A two-dimensional exciton moving across a magnetic field

An electron and a hole with mass ratio m_h/m_e = 3 have pseudomomentum K = 0.5 across a field B = 1, which puts their guiding centres K/B = 0.5 apart. In units with reduced mass and Coulomb coupling 1, their relative motion has H = ½(p + A)² + 0.09375(x − 0.5)² + 0.09375y² − 1/r, with A = (−0.25y, 0.25x). Enclose E, the lowest level, in the 2D continuum.

Bounds, including intermediate ones, are rounded outwards (lower ones down, upper ones up), and each ε up to which W ≥ 0 is proved is rounded down. Gaps and percentages come from the printed numbers.

Expanded, H = H₀ − 1/r with H₀ = ½p² + 0.125r² − 0.09375x + 0.25L_z + 3/128. Its normal modes have Ω⁴ − 0.625Ω² + 9/256 = 0, or Ω = 0.25 and 0.75. So its spectrum starts at E₀ = 0.5.

By the diamagnetic inequality, 0.49(p + A)² − 1/r ≥ −2/0.98. The rest of H is at least 0.061, so E ≥ −1.980. Giving 0.355p² to the attraction puts its level n = 1/2 at −2/0.71. Then H₀ − 0.355p² has Ω⁴ − 0.27Ω² + 0.0001 = 0, or Ω = 0.01926 and 0.5193; and a classical minimum of −0.1040, so it's at least 0.165. Together, E ≥ −2.652. From above, the trial function e^(−λr) with n, m = 1/2, 0 has ⟨H⟩ = 0.5λ² − 2λ + 3/128 + 0.1875/λ², and λ = 2 gives E ≤ −1.929.

To prove E ≥ ε, show that H − ε has no negative eigenvalue. For a share t of the kinetic energy, write H − ε = [t(p² + λ²)/2 − 1/r] + W. The bracket is diagonal in the Sturmians, which are Coulomb functions with the common exponent λ and ⟨1/r⟩ = 1. Its entries are tλn − 1, with n = radial nodes + |m| + ½, so only the first few are negative. If W ≥ 0, then W ≥ WP(PWP)⁻¹PW for any projector P (Aronszajn), and with P on a few Sturmians that leaves a finite matrix. For one function φ, with w = ⟨s, Wφ⟩ on each Sturmian s, the determinant changes sign, so that one negative eigenvalue is lifted, if ⟨φ, Wφ⟩ + Σw²/(tλn − 1) < 0. Sturmians left out of a table have w = 0.

Take t = 0.74, λ = 2 and ε = −1.937. Then H₀ − 0.37p² has Ω⁴ − 0.255Ω² + 6.250e-6 = 0, or Ω = 0.0049510 and 0.50495; and a classical minimum of −111/256, so it's at least −0.17865. That is at least ε + tλ²/2 = −0.457, so W ≥ 0. For the single Sturmian φ with n, m = 1/2, 0, which L_z annihilates,
  Wφ = [0.26/r − 0.0395625 + 0.125r² − 0.09375x]φ.
The table has each operator's element between s and φ at λ = 1. By scaling, w is their sum with the weights −0.0395625/2 ≈ −0.0197813, 0.125/2³ = 0.015625 and −0.09375/2² = −0.0234375, plus 0.26 for s = φ.
s (n, m) | overlap | r² | x | w | tλn − 1 | w²/(tλn − 1)
1/2, 0 | 1/2 | 3/4 | 0 | 0.26183 | −0.26 | −0.26367
3/2, 0 | −1/2 | −9/4 | 0 | −0.025266 | 1.22 | 5.23e-4
3/2, 1 | 0 | 0 | 3√2/8 | −0.012430 | 1.22 | 1.27e-4
3/2, −1 | 0 | 0 | 3√2/8 | −0.012430 | 1.22 | 1.27e-4
5/2, 0 | 0 | 9/4 | 0 | 0.035156 | 2.7 | 4.58e-4
5/2, 1 | 0 | 0 | −√6/8 | 0.0071762 | 2.7 | 1.91e-5
5/2, −1 | 0 | 0 | −√6/8 | 0.0071762 | 2.7 | 1.91e-5
7/2, 0 | 0 | −3/4 | 0 | −0.011719 | 4.18 | 3.29e-5
The last column and ⟨φ, Wφ⟩ = 0.26183 add up to −5.3e-4 < 0. That lifts the bracket's only negative entry, so E ≥ −1.937.

Now P takes all Sturmians with n ≤ N. The upper bound is Rayleigh–Ritz's in the same shells, with its own λ, and both are checked in interval arithmetic.
N | functions | λ | t | lower | upper | gap/binding | seconds, given λ
1/2 | 1 | 2.1 | 0.74 | −1.9340 | −1.9296 | 0.0018 | 0.03
3/2 | 4 | 1.7 | 0.74 | −1.93249 | −1.932235 | 1.0e-4 | 0.03
5/2 | 9 | 2 | 0.74 | −1.932338 | −1.932295 | 1.8e-5 | 0.03
9/2 | 25 | 2 | 0.74 | −1.93232151 | −1.93232106 | 1.9e-7 | 0.04
The binding energy obeys 2.43232106 ≤ E₀ − E ≤ 2.43232151, and relative gaps use its lower end. The earlier lower bounds fall short of the best upper one by 2.0% (diamagnetic inequality), 30% (shared kinetic energy) and 0.19% (one-function projection).

Perturbation theory from −2 adds 9/128 at first order, and −0.002426 (|m| = 0) and −7.210e-4 (|m| = 1) at second order. Its total, −1.932835, is below the best lower bound by 0.021% of the binding energy.

At N = 5/2 and λ = 2, a small t leaves more Sturmians with tλn < 1, and a large t makes W ≥ 0 fail sooner:
t | 1/(tλ) | W ≥ 0 is proved up to ε = | lower
0.07 | 7.14 | 0.341 | none found
0.2 | 2.50 | 0.045 | −1.93270
0.4 | 1.25 | −0.420 | −1.932392
0.74 | 0.676 | −1.659 | −1.932338

The best Ritz function's moments (uncertified), with the first trial's in brackets, are ⟨1/r⟩ ≈ 4.08 (4.00), ⟨x²⟩ ≈ 0.173 (0.188), ⟨y²⟩ ≈ 0.173 (0.188), ⟨x⟩ ≈ 0.0128 (0) and ⟨L_z⟩ ≈ −5.36e-5 (0). The weights of abs(m) = 0, 1 and 2 are 0.99974, 2.5e-4 and 1.1e-7.

Varying K/B, which leaves E₀ the same:
K/B | binding at least | at most
0.05 | 2.4549 | 2.4550
0.3 | 2.4469 | 2.4470
0.5 | 2.4323 | 2.4324
0.65 | 2.4165 | 2.4166

The lowest level of H + gx is concave in g, and its slope is the mean ⟨x⟩. So the chords between lower bounds at ±g and E ≤ −1.93232106 enclose that mean.
g | lower at g | lower at −g | mean ≥ | ≤
0.03 | −1.93199922 | −1.93276727 | 0.0107 | 0.0149
0.003 | −1.93228373 | −1.93236052 | 0.01244 | 0.01316
0.0003 | −1.93231767 | −1.93232535 | 0.0113 | 0.0143
The exciton's velocity is dE/dK = 0.1875·(0.5 − ⟨x⟩), so 0.09128 ≤ dE/dK ≤ 0.09142, against 0.09375 without the field.